Casimir bounds for Mn₁₀ as a closed ladder of 5 rungs with crossed diagonals

Sites 1…5 are Mn³⁺ (s = 2); sites 6…10 are Mn⁴⁺ (s = 3/2). H = Σ J Sᵢ·Sⱼ over 25 bonds (model values, cm⁻¹):
J = 60 on 1–6, 2–7, 3–8, 4–9, 5–10
J = 40 on 1–7, 1–10, 2–6, 2–8, 3–7, 3–9, 4–8, 4–10, 5–6, 5–9
J = 20 on 6–7, 6–10, 7–8, 8–9, 9–10
J = 6 on 1–2, 1–5, 2–3, 3–4, 4–5
Bound E₀, the lowest of its 3,200,000 energies, by splitting H into solvable pieces.

Bounds, including those in the coupled state's steps, are rounded outwards (lower ones down, upper ones up). Gaps, the slack and its shares come from the printed numbers.

If H is a sum of pieces, E₀ is at least the sum of their lowest eigenvalues. S(A) sums the spins on the sites A, so S(A)² = Σ s(s+1) + 2Σ Sᵢ·Sⱼ. Two such spins of sizes a and b, coupled to c (written a ⊗ b → c), have S(A)·S(B) = [c(c+1) − a(a+1) − b(b+1)]/2. Images are under the 10 symmetries generated by (2 5)(3 4)(7 10)(8 9) and (1 2)(3 5)(6 7)(8 10).

Minimizing each bond, E₀ ≥ −5×6×2×(2 + 1) − 5×60×(3/2)×(2 + 1) − 10×40×(3/2)×(2 + 1) − 5×20×(3/2)×(3/2 + 1) = −3705. That would need S₁·S(2,5,6,7,10) = −2×6 − 3×4.5 = −25.5, below its minimum −19.

A star is a site with some of its neighbours. A linear program shares the couplings among stars:
  3 S₁·S(2,5,6,7,10) ≥ −3×2×(17/2 + 1) = −57 [5 images]
  10 S₆·S(1,2,5,7) ≥ −10×(3/2)×(15/2 + 1) = −127.5 [10 images]
  17 S₆·S(1,2,5) ≥ −17×(3/2)×(6 + 1) = −178.5; likewise S₇·S(1,2,3), S₈·S(2,3,4), S₉·S(3,4,5) and S₁₀·S(1,4,5)
  20 S₁·S₆ ≥ −20×(3/2)×(2 + 1) = −90; likewise S₂·S₇, S₃·S₈, S₄·S₉ and S₅·S₁₀
Pairs in several pieces get their full J: 2×3 = 6 on 1–2; 20 + 17 + 2×10 + 3 = 60 on 1–6; 17 + 2×10 + 3 = 40 on 1–7; 2×10 = 20 on 6–7 (and pairs equivalent by symmetry). So E₀ ≥ −5×57 − 10×127.5 − 5×178.5 − 5×90 = −2902.5. No weights do better: ⟨Sᵢ·Sⱼ⟩ = −4.25 on 1–2; −4.5 on 1–6; −3 on 1–7; −2.25 on 6–7 (and images) obeys all such inequalities at this energy. But it makes S(1,2,6,7)² = 19.5 + 2×(−4.25 − 2×4.5 − 2×3 − 2.25) = −23.5, below its minimum 0.

Adding triangles and tetrahedra:
  10 S(1,2,6,7)² ≥ 0; likewise S(1,5,6,10)², S(2,3,7,8)², S(3,4,8,9)² and S(4,5,9,10)²
  20 S₆·S(1,2,5) ≥ −20×(3/2)×(6 + 1) = −210; likewise S₇·S(1,2,3), S₈·S(2,3,4), S₉·S(3,4,5) and S₁₀·S(1,4,5)
  −14 S₁·S₂ ≥ −14×2×2 = −56; likewise S₁·S₅, S₂·S₃, S₃·S₄ and S₄·S₅
Pairs in several pieces get their full J: 20 − 14 = 6 on 1–2; 3×20 = 60 on 1–6; 2×20 = 40 on 1–7 (and pairs equivalent by symmetry). Subtract the squares' s(s+1) terms, 100×6 + 100×3.75 = 975. So E₀ ≥ −5×210 − 5×56 − 975 = −2305. Bicliques such as S(1,6)·S(2,5,7,10) gain nothing.

S(A)², S(B)² and S(A)·S(B) commute, so mixed pieces are solvable too, bonded or not:
  20 S(1,2)·S(6,7) + 3 S(1,2)² + 10 S(6,7)² is least at 4 ⊗ 3 → 1: 20×(−15) + 3×20 + 10×12 = −120 [5 images]
  20 S₆·S(1,2,5) ≥ −20×(3/2)×(6 + 1) = −210; likewise S₇·S(1,2,3), S₈·S(2,3,4), S₉·S(3,4,5) and S₁₀·S(1,4,5)
Pairs in several pieces get their full J: 3×20 = 60 on 1–6; 2×20 = 40 on 1–7 (and pairs equivalent by symmetry). Subtract the squares' s(s+1) terms, 30×6 + 100×3.75 = 555. So E₀ ≥ −5×120 − 5×210 − 555 = −2205.

Any state's mean energy bounds E₀ from above. A collinear state with 6…10 down frustrates 1–2, 1–5, 2–3, 3–4, 4–5, 6–7, 6–10, 7–8, 8–9, 9–10 and gives −5×180 − 10×120 + 5×24 + 5×45 = −1755. In a coupled state Sᵢ acts as gᵢS(A) (projection theorem), with g = 1 at first. Joining A to B adds the energy K times the product S(A)·S(B), where K = Σ J gᵢgⱼ over the bonds between them:
  Align S(2,3,4) to 6: g = 1/3, inner bonds 2×6×4 = 48.
  Align S(6,9,10) to 9/2: g = 1/3, inner bonds 2×20×2.25 = 90.
  S(2,3,4) with S₈, 6 ⊗ 3/2 → 9/2: product (24.75 − 42 − 3.75)/2 = −10.5, K = 2×40×(1/3) + 60×(1/3) = 140/3, energy −490; g scales by (42 − 10.5)/24.75 = 14/11 and −3/11.
  S₁ with S(2,3,4,8), 2 ⊗ 9/2 → 13/2: product (48.75 − 6 − 24.75)/2 = 9, K = 6×(14/33) = 28/11, energy 252/11; g scales by (6 + 9)/48.75 = 4/13 and 9/13.
  S(1,2,3,4,8) with S₇, 13/2 ⊗ 3/2 → 5: product (30 − 48.75 − 3.75)/2 = −11.25, K = 40×(4/13) + 60×(42/143) + 40×(42/143) + 20×(−27/143) = 5420/143, energy < −426.39; g scales by (48.75 − 11.25)/30 = 5/4 and −1/4.
  S(1,2,3,4,7,8) with S₅, 5 ⊗ 2 → 7: product (56 − 30 − 6)/2 = 10, K = 6×(5/13) + 6×(105/286) = 645/143, energy 6450/143; g scales by (30 + 10)/56 = 5/7 and 2/7.
  S(1…5,7,8) with S(6,9,10), 7 ⊗ 9/2 → 5/2: product (8.75 − 56 − 24.75)/2 = −36, K > 35.9107, energy < −1292.78.
So E₀ ≤ 48 + 90 − 490 + 252/11 − 426.39 + 6450/143 − 1292.78 < −2003.1, with S = 5/2.

method | certified E₀ | relative gap to −2086.7
25 bonds | ≥ −3705.0 | 78%
+ 260 stars | ≥ −2902.5 | 39%
+ 25 triangles and tetrahedra | ≥ −2305.0 | 10%
+ 60 bicliques | ≥ −2305.0 | 10%
10 pieces as above | ≥ −2205.0 | 5.7%
SDP, ⟨O†O⟩ ≥ 0 for O linear in the spins (7 moments, <0.1 s) | ≥ −2765.4 | 33%
SDP, O quadratic (128 moments, <0.1 s) | ≥ −2091.9 | 0.25%
collinear | ≤ −1755.0 | 16%
coupled | ≤ −2003.1 | 4.0%
matrix-product state (80 multiplets kept, S = 5/2, 1 s) | ≤ −2086.7 | 0

Uncertified ⟨Sᵢ·Sⱼ⟩, averaged over images, in the matrix-product state (coupled state in brackets): 3.81 (3.87) on 1–2, −3.72 (−3.34) on 1–6, −3.24 (−3.34) on 1–7, 2.10 (2.16) on 6–7. The last split's slack, −2086.7 + 2205 = 118.3, divides among its pieces by how far their means in that state (from unrounded correlations) exceed their minima:
piece | mean | minimum | share with images
20 S(1,2)·S(6,7) + 3 S(1,2)² + 10 S(6,7)² | −102.4 | −120 | 74%
20 S₆·S(1,2,5) | −204.0 | −210 | 25%
Rounding makes the shares total 99%.